Is there a complete gap above band 1 of a rectangular lattice with plane group p2mm?

An atom in the infinite continuum has H = −∇² + V with

V = 0.8 cos x − 0.6 cos 2x cos y.

The coordinates are the phases bᵢ·r of the cell's reciprocal basis, so ∇² = ∂x² + 1.5∂y², with energies in units of ħ²b₁²/2m. Reciprocal vectors G = (h, j) have integer entries, and |G|² = h² + 1.5j². Bound Δ = min E₂(k) − max E₁(k), over the whole Brillouin zone of the primitive cell.

Bounds are rounded outwards (lower ones down, upper ones up), and squared distances are rounded up. Percentages and bounds on Δ come from the printed numbers, unless marked “before rounding” or “by slope”.

Term by term, V ≥ v = −(0.8×1 + 0.6×1) = −1.4. Treated as separate oscillators (uncertified), the wells give Δ ≈ 0.35.

well at (in units of π) | per primitive cell | V | curvatures κ | quanta √(2κ) | lowest level
(1, 0) | 1 | −1.40 | 0.900, 3.20 | 1.34, 2.53 | 0.54
(0.61, 1) | 2 | −0.73 | 0.700, 2.13 | 1.18, 2.06 | 0.89
(0, 0) | 1 | 0.20 | 0.900, 1.60 | 1.34, 1.79 | 1.77

Symmetry and time reversal leave 1/4 of the zone, a quadrilateral with corners Γ = (0, 0), X = (1/2, 0), Y = (0, 1/2) and S = (1/2, 1/2), where |k|² ≤ 5/8. Plane waves up to a cutoff give upper bounds. On the rest H(k) ≥ d(G) = (|G| − |k|max)² − 1.4. If every d exceeds 1, subtracting Σ V|G⟩⟨G|V/(d − 1) over them (Schur) gives a lower matrix, whose levels below 1 are lower bounds at every k. Where a coarse search puts the edges, the two matrices give:

G² up to | waves | least d | E₁ at S | E₂ at Y
4 | 11 | (√5.5 − 0.791)² − 1.4 ≈ 1.02 | [−13.0219, 0.1270] | [−8.1284, 0.1428]
9 | 23 | (√10 − 0.791)² − 1.4 ≈ 4.2 | [0.0838, 0.0945] | [0.1314, 0.1392]
17.5 | 51 | (√22 − 0.791)² − 1.4 ≈ 13.8 | [0.089102, 0.089140] | [0.1357226, 0.1357244]
38.5 | 103 | (√40 − 0.791)² − 1.4 ≈ 29.2 | [0.0891096, 0.0891097] | [0.1357232, 0.1357233]

With 103 waves, the symmetry points and corners show that Δ ≤ 0.1358 − 0.0891 = 0.0467:

k | levels for V = 0 | E₁ | E₂
Γ | 0, 1 (×2) | [−0.2805, −0.2804] | [0.9143, 0.9144]
X | 1/4 (×2) | [−0.2357, −0.2356] | [0.5327, 0.5328]
Y | 3/8 (×2) | [0.0523, 0.0524] | [0.1357, 0.1358]
S | 5/8 (×4) | [0.0891, 0.0892] | [0.1903, 0.1904]

In between, use that H(k) − |k|² is affine in k. Cut the domain into six cells and freeze the lowest state of each centre. Its energy is at least E₁ and convex in k, so the corners prove E₁ ≤ 0.1439:

corners | top Ritz value there
Γ, Y, (1/4, 1/4) | −0.2741, 0.0946, −0.1470
Γ, X, (1/4, 1/4) | −0.2317, −0.1619, −0.1664
(1/4, 1/4), Y, (1/4, 1/2) | −0.1523, 0.0998, 0.1061
(1/4, 1/4), (1/4, 1/2), (3/8, 3/8) | −0.1623, 0.1063, −0.0293
(1/4, 1/4), X, S | −0.1321, −0.2232, 0.1439
(3/8, 3/8), (1/4, 1/2), S | −0.0211, 0.1055, 0.1297

For E₂, cut the domain afresh, and in each cell add to the lower matrix a large multiple of the projector on the centre's lowest state. That has rank one, so the least eigenvalue μ is still at most E₂. For any point c, μ − |k − c|² is concave in k, so its least value at the corners bounds the whole cell. With rounded entries this gives E₂ ≥ 0.1013:

corners | μ there | c | squared distance to c | least difference
Γ, (0, 1/4), (1/4, 1/4) | 0.9102, 0.5596, 0.5796 | (0.08, 0.25) | 0.1002, 0.0064, 0.0289 | 0.5507
Γ, X, S | 0.8291, 0.4974, 0.1447 | (0.5, 0.49) | 0.6102, 0.3602, 0.0002 | 0.1372
(0, 1/4), Y, (1/8, 3/8) | 0.5574, 0.1031, 0.3139 | Y | 0.0938, 0, 0.0391 | 0.1031
(0, 1/4), (1/8, 3/8), (1/4, 1/4) | 0.5595, 0.3131, 0.5804 | (1/8, 3/8) | 0.0391, 0, 0.0391 | 0.3131
(1/4, 1/4), Y, (1/4, 1/2) | 0.5728, 0.1078, 0.1302 | (0.08, 0.5) | 0.1227, 0.0064, 0.0289 | 0.1013
(1/4, 1/4), (1/4, 1/2), S | 0.5671, 0.1316, 0.1581 | (0.32, 0.5) | 0.0987, 0.0049, 0.0324 | 0.1257

Conversely, E₁ ≥ 0.08910962 at S and E₂ ≤ 0.13572324 at Y, so Δ ≤ 0.04661362. The slack is the distance to that, as a share of its size. Now bisect the worst cell repeatedly, each half keeping its parent's bound if that is better. Here the corner values and distances aren't rounded. For comparison, the last column uses only that √(E + 1.4) has slope at most 1 in k, with at least as many cells.

cells | max E₁ ≤ | min E₂ ≥ | Δ ≥ | slack | time | Δ ≥, by slope
2 + 2 | 0.2457 | 0.0603 | −0.1854 | 498% | 19 ms | −1.6818
6 + 6 | 0.1439 | 0.1014 | −0.0425 | 191% | 77 ms | −0.8659
24 + 24 | 0.1018 | 0.1272 | 0.0254 | 46% | 0.3 s | −0.3028
100 + 100 | 0.089148 | 0.135704 | 0.046556 | 0.12% | 1.5 s | −0.0393
400 + 400 | 0.08910964 | 0.13572323 | 0.04661359 | 6.4×10⁻⁵% | 5.9 s | 0.0269

So 0.04661359 ≤ Δ ≤ 0.04661362, and the gap is complete. Before rounding, the cutoff's uncertainty in the two levels behind the upper bound makes up 90% of this interval. Discarding the cells whose bounds rule them out puts the maximum within 0.00028 of S and the minimum within 0.00014 of Y, up to symmetry, so the gap is indirect. The oscillator estimate is about 7.5 times the gap.

The same proof at other depths gives:

V scaled by | max E₁ | min E₂ | Δ
0.25 | [0.5152, 0.5154] | [0.3435, 0.3436] | [−0.1719, −0.1716]
0.5 | [0.3877, 0.3879] | [0.3026, 0.3027] | [−0.0853, −0.0850]
0.75 | [0.2449, 0.2451] | [0.2268, 0.2271] | [−0.0183, −0.0178]
1 | [0.08910962, 0.08910964] | [0.13572323, 0.13572324] | [0.04661359, 0.04661362]

The gap opens between 0.75 and 1 times this depth.